A moment hierarchy for Fe₆Mn₄ as a pair of 5-rings joined by one bond

Sites 1, 3, 4, 6, 8, 9 are Fe³⁺ (s = 5/2); sites 2, 5, 7, 10 are Mn³⁺ (s = 2). H = Σ J Sᵢ·Sⱼ over 11 bonds (model values, cm⁻¹):
J = 30 on 1–2, 1–5, 2–3, 4–5, 6–7, 6–10, 7–8, 9–10
J = 10 on 1–6, 3–4, 8–9
It has 2.9×10⁷ states and 8 site symmetries. Enclose its ground-state energy E₀.

Bounds, including those in the coupled state's steps, are rounded outwards (lower ones down, upper ones up). Gaps and percentages come from the printed bounds.

Luttinger–Tisza. As a matrix, J + diag(μ) ⪰ 0 for μ = 55.5 on {1,6}, 66.4 on {2,5,7,10} and 23.6 on {3,4,8,9}. Then H + ½Σ μSᵢ² is a sum of squares, and E₀ ≥ −½Σ μ s(s+1) = −½(2×55.5×8.75 + 4×66.4×6 + 4×23.6×8.75) ≥ −1695.5. With s² instead, unentangled states have ⟨H⟩ ≥ −1173.1.

Or split H into solvable pieces and their symmetry images, and add up the minima. S(A) sums the spins on the sites A:
  5 S₁·S(2,5,6) ≥ −5×(5/2)×(13/2 + 1) = −93.75; likewise S₆·S(1,7,10)
  25 S₂·S(1,3) ≥ −25×2×(5 + 1) = −300; likewise S₅·S(1,4), S₇·S(6,8) and S₁₀·S(6,9)
  5 S₃·S(2,4) ≥ −5×(5/2)×(9/2 + 1) = −68.75; likewise S₄·S(3,5), S₈·S(7,9) and S₉·S(8,10)
Pairs in several pieces get their full J: 25 + 5 = 30 on 1–2, 2–3; 2×5 = 10 on 1–6, 3–4 (and pairs equivalent by symmetry). So E₀ ≥ −2×93.75 − 4×300 − 4×68.75 = −1662.5. Luttinger–Tisza's optimum would make 25 S₂·S(1,3) ≈ −332, below its minimum.

From above, couple spins of sizes a and b to c (a ⊗ b → c), step by step. In a coupled state Sᵢ acts as gᵢS(A) (projection theorem), with g = 1 at first. Joining A to B adds the energy K times the product S(A)·S(B), where K = Σ J gᵢgⱼ over the bonds between them:
  Align S(1,3) to 5: g = 1/2.
  Align S(6,9) to 5: g = 1/2.
  S(1,3) with S₂, 5 ⊗ 2 → 3: product (12 − 30 − 6)/2 = −12, K = 2×30×(1/2) = 30, energy −360; g scales by (30 − 12)/12 = 3/2 and −1/2.
  S(1,2,3) with S₄, 3 ⊗ 5/2 → 11/2: product (35.75 − 12 − 8.75)/2 = 7.5, K = 10×(3/4) = 7.5, energy 56.25; g scales by (12 + 7.5)/35.75 = 6/11 and 5/11.
  S(1,2,3,4) with S₅, 11/2 ⊗ 2 → 7/2: product (15.75 − 35.75 − 6)/2 = −13, K = 30×(9/22) + 30×(5/11) = 285/11, energy −3705/11; g scales by (35.75 − 13)/15.75 = 13/9 and −4/9.
  S(1…5) with S₇, 7/2 ⊗ 2 → 11/2: product (35.75 − 15.75 − 6)/2 = 7, K = 0, energy 0; g scales by (15.75 + 7)/35.75 = 7/11 and 4/11.
  S(1…5,7) with S₈, 11/2 ⊗ 5/2 → 3: product (12 − 35.75 − 8.75)/2 = −16.25, K = 30×(4/11) = 120/11, energy −1950/11; g scales by (35.75 − 16.25)/12 = 13/8 and −5/8.
  S(6,9) with S₁₀, 5 ⊗ 2 → 3: product (12 − 30 − 6)/2 = −12, K = 2×30×(1/2) = 30, energy −360; g scales by (30 − 12)/12 = 3/2 and −1/2.
  S(1…5,7,8) with S(6,9,10), 3 ⊗ 3 → 0: product (0 − 12 − 12)/2 = −12, K = 10×(1183/1936)×(3/4) + 30×(13/22)×(3/4) + 10×(−5/8)×(3/4) > 13.1908, energy < −158.28.
So E₀ ≤ −2×360 + 56.25 − 3705/11 − 1950/11 − 158.28 < −1336.1, with S = 0.

Matrix-product states of spin 0 keeping 10, 30 and 61 multiplets (0.9 s) certify E₀ ≤ −1414.1, −1414.2 and −1414.2. From below, minimize ⟨H⟩ over moments that obey ⟨O†O⟩ ≥ 0 for O in a growing span of operators, and two commutator conditions that any ground state meets. Quadratics are Sᵢ·Sⱼ, Sᵢ×Sⱼ and the symmetric traceless tensors SᵢᵃSⱼᵇ (also with i = j). Gaps are relative to the best trial energy, −1414.2:
  the identity and the 10 spins, which is Luttinger–Tisza with the best μ (12 moments, <0.1 s): E₀ ≥ −1694.5, gap 20%
  + quadratics on the 11 bonds (76 moments, <0.1 s): E₀ ≥ −1443.7, gap 2.1%
  + quadratics on 25 pairs within distance 2 (158 moments, 0.1 s): E₀ ≥ −1430.3, gap 1.1%
  + quadratics on all 45 pairs (197 moments, 0.3 s): E₀ ≥ −1429.0, gap 1.0%
  + ⟨[H, Sᵢ·Sⱼ×Sₖ]⟩ = 0 (197 moments, 0.1 s): E₀ ≥ −1427.3, gap 0.93%
  + ⟨[O†, [H, O]]⟩ ≥ 0 (197 moments, 0.6 s): E₀ ≥ −1424.9, gap 0.76%
  + Sᵢ(Sⱼ·Sₖ) and Sᵢ·Sⱼ×Sₖ on connected sites (479 moments, 0.6 s): E₀ ≥ −1418.9, gap 0.33%
So −141.89 ≤ E₀/10 ≤ −141.42. Entanglement gains at least −1173.1 + 1414.2 = 241.1 cm⁻¹, and the enclosure's width, 4.7, is 1.9% of that.

The quadratics gain 265.5 in reaching −1429.0. That bound falls to −1450.7 (8% of the gain lost) without Sᵢ·Sⱼ, falls to −1629.4 (75% of the gain lost) without Sᵢ×Sⱼ and barely changes without the tensors.

Uncertified mean ⟨Sᵢ·Sⱼ⟩ in the last relaxation (trial state in brackets), for 39 of the 45 pairs:
  distance 1: −5.08 (−5.06) on 4 pairs like 1–2, −6.25 (−6.12) on 1–6, −5.74 (−5.50) on 4 pairs like 2–3, −2.88 (−4.31) on 2 pairs like 3–4
  distance 2: 3.58 (3.00) on 4 pairs like 1–3, 3.62 (3.47) on 4 pairs like 1–7, −0.44 (0.18) on 4 pairs like 2–4
  distance 3: −3.37 (−2.73) on 4 pairs like 1–8
  distance 4: 2.04 (1.61) on 8 pairs like 2–8
  distance 5: −1.99 (−1.31) on 4 pairs like 3–8
The pieces' gap of 18% arises as the trial state's unrounded correlations give 5 S₁·S(2,5,6) ≈ −81 against −93.75, 25 S₂·S(1,3) ≈ −264 against −300 and 5 S₃·S(2,4) ≈ −49 against −68.75.

With ⟨H⟩ at most the trial energy, quadratics and commutators certify that in any ground state ⟨Sᵢ·Sⱼ⟩, averaged over the 2 pairs like 3–4, is in [−5.21, 0.21], which leaves its sign open. Likewise S(S+1) ≤ 5.2, so the total spin is at most 1.